Sharing out the kinetic energy in H₅⁴⁺ as a piece of the face-centred cubic lattice

Nuclei 1–5, each of charge 1, are fixed at (0,0,0), (0,1,1), (1,0,1), (1,2,1) and (2,1,1), in units of 2/√2. An electron in ℝ³, at distances r₁, …, r₅ from them, has H = −½Δ − 1/r₁ − … − 1/r₅ in atomic units. How well do fragments of fewer than 5 nuclei bound its ground energy E from below?

Bounds are rounded outwards (lower ones down, upper ones up). Gaps, and the percentages of them closed, come from the printed bounds.

The point group Cs makes the sites within {2,3} and {4,5} equivalent. The distances are
site | to 1 | to 2 | to 3 | to 4 | to 5
1 | 0 | 2 | 2 | 3.46 | 3.46
2 | 2 | 0 | 2 | 2 | 2.83
4 | 3.46 | 2 | 2.83 | 0 | 2

If H is an average of Hamiltonians with charges on fewer sites, E is at least the average of their ground energies, since H's ground state is a trial state for each of these fragments. If each fragment's weight is shared among its images under Cs, it's enough to match the total charges 1 on {1}, 2 on {2,3} and 2 on {4,5}. Single atoms do best with charge 5 each and the weights 1/5, 2/5 and 2/5, which gives E ≥ −12.5. For more sites, a search with linear programs picks weights, and charges in steps of 0.5. Pairs are certified in spheroidal coordinates, larger fragments by Birman–Schwinger.

With nearest-neighbour pairs:
−½Δ − 2.5/r₁ − 2.5/r₂ (sites 2 apart) ≥ −4.528, weight 2/5
−½Δ − 2.5/r₂ − 2.5/r₄ (sites 2 apart) ≥ −4.528, weight 2/5
−½Δ − 2.5/r₄ − 2.5/r₅ (sites 2 apart) ≥ −4.528, weight 1/5
The charges add up: (2/5)(2.5) = 1 on {1}; (2/5)(2.5) + (2/5)(2.5) = 2 on {2,3}; (2/5)(2.5) + (1/5)(5) = 2 on {4,5}. So E ≥ −(2/5)(4.528) − (2/5)(4.528) − (1/5)(4.528) ≥ −4.528.

With all pairs:
−½Δ − 2.5/r₁ − 2.5/r₄ (sites 3.46 apart) ≥ −3.857, weight 2/5
−½Δ − 2.5/r₂ − 2.5/r₃ (sites 2 apart) ≥ −4.528, weight 1/5
−½Δ − 2.5/r₂ − 2.5/r₅ (sites 2.83 apart) ≥ −4.042, weight 2/5
The charges add up: (2/5)(2.5) = 1 on {1}; (1/5)(5) + (2/5)(2.5) = 2 on {2,3}; (2/5)(2.5) + (2/5)(2.5) = 2 on {4,5}. So E ≥ −(2/5)(3.857) − (1/5)(4.528) − (2/5)(4.042) ≥ −4.066.

With triples:
−½Δ − 1.5/r₁ − 1.5/r₂ − 1.5/r₅ (sites 2, 3.46, 2.83 apart) ≥ −2.564, weight 4/11
−½Δ − 2/r₁ − 2/r₂ − 2/r₅ ≥ −3.868, weight 1/11
−½Δ − 1.5/r₁ − 1.5/r₄ − 1.5/r₅ (sites 3.46, 3.46, 2 apart) ≥ −2.502, weight 2/11
−½Δ − 1.5/r₂ − 2/r₃ − 2/r₄ (sites 2, 2, 2.83 apart) ≥ −3.649, weight 4/11
The charges add up: (4/11)(1.5) + (1/11)(2) + (2/11)(1.5) = 1 on {1}; (4/11)(1.5) + (1/11)(2) + (4/11)(3.5) = 2 on {2,3}; (4/11)(1.5) + (1/11)(2) + (2/11)(3) + (4/11)(2) = 2 on {4,5}. So E ≥ −(4/11)(2.564) − (1/11)(3.868) − (2/11)(2.502) − (4/11)(3.649) ≥ −3.066.

With quadruples:
−½Δ − 1/r₁ − 1/r₂ − 1.5/r₃ − 1.5/r₄ (sites 2, 2, 3.46, 2, 2, 2.83 apart) ≥ −2.844, weight 4/9
−½Δ − 1/r₁ − 1/r₂ − 1/r₄ − 1/r₅ (sites 2, 3.46, 3.46, 2, 2.83, 2 apart) ≥ −1.998, weight 2/9
−½Δ − 1.5/r₁ − 1.5/r₂ − 1/r₄ − 1.5/r₅ ≥ −3.043, weight 2/9
−½Δ − 1.5/r₂ − 1.5/r₃ − 1.5/r₄ − 1.5/r₅ (sites 2, 2, 2.83, 2.83, 2, 2 apart) ≥ −3.589, weight 1/9
The charges add up: (4/9)(1) + (2/9)(1) + (2/9)(1.5) = 1 on {1}; (4/9)(2.5) + (2/9)(1) + (2/9)(1.5) + (1/9)(3) = 2 on {2,3}; (4/9)(1.5) + (2/9)(2) + (2/9)(2.5) + (1/9)(3) = 2 on {4,5}. So E ≥ −(4/9)(2.844) − (2/9)(1.998) − (2/9)(3.043) − (1/9)(3.589) ≥ −2.783.

All 5 nuclei together, with 11 Sturmian shells each, give −2.6026 ≤ E ≤ −2.5974 in 1.9 s. Gaps are measured from −2.5974.
fragments | site sets tried | lower | gap/(−E) | previous gap closed | added time
atoms | 3 | −12.5 | 381% | – | –
nearest-neighbour pairs | 4 | −4.528 | 74% | 81% | 60 ms
all pairs | 6 | −4.066 | 57% | 24% | 0.1 s
triples | 6 | −3.066 | 18% | 68% | 17 s
quadruples | 3 | −2.783 | 7.1% | 60% | 15 s

By weight, the chosen pairs are 2.92 apart, against 2.46 over all 10 pairs. Searching again without one pair and its equivalents takes −4.066 to −4.334 for {1,4}, −4.260 for {2,5} and −4.103 for {2,3}. The pair bound lets each fragment choose its own state, with these uncertified moments:
state | ⟨−½Δ⟩ | ⟨1/r⟩ at 1 | ⟨1/r⟩ at 2,3 | ⟨1/r⟩ at 4,5
{1,4}, charges 2.5, 2.5 | 3.07 | 1.39 | – | 1.39
{2,3}, charges 2.5, 2.5 | 2.76 | – | 1.46 | –
{2,5}, charges 2.5, 2.5 | 2.98 | – | 1.40 | 1.40
all 5 | 0.63 | 0.547 | 0.784 | 0.555
On average they pay 2.97 of kinetic energy for 7.04 of attraction, where the real state pays 0.63 for 3.2.

The nuclei repel by at least 4.284, so the −4.528 from nearest-neighbour pairs, unlike the atoms' bound, puts this geometry above −0.5, the energy of hydrogen and 4 distant bare nuclei.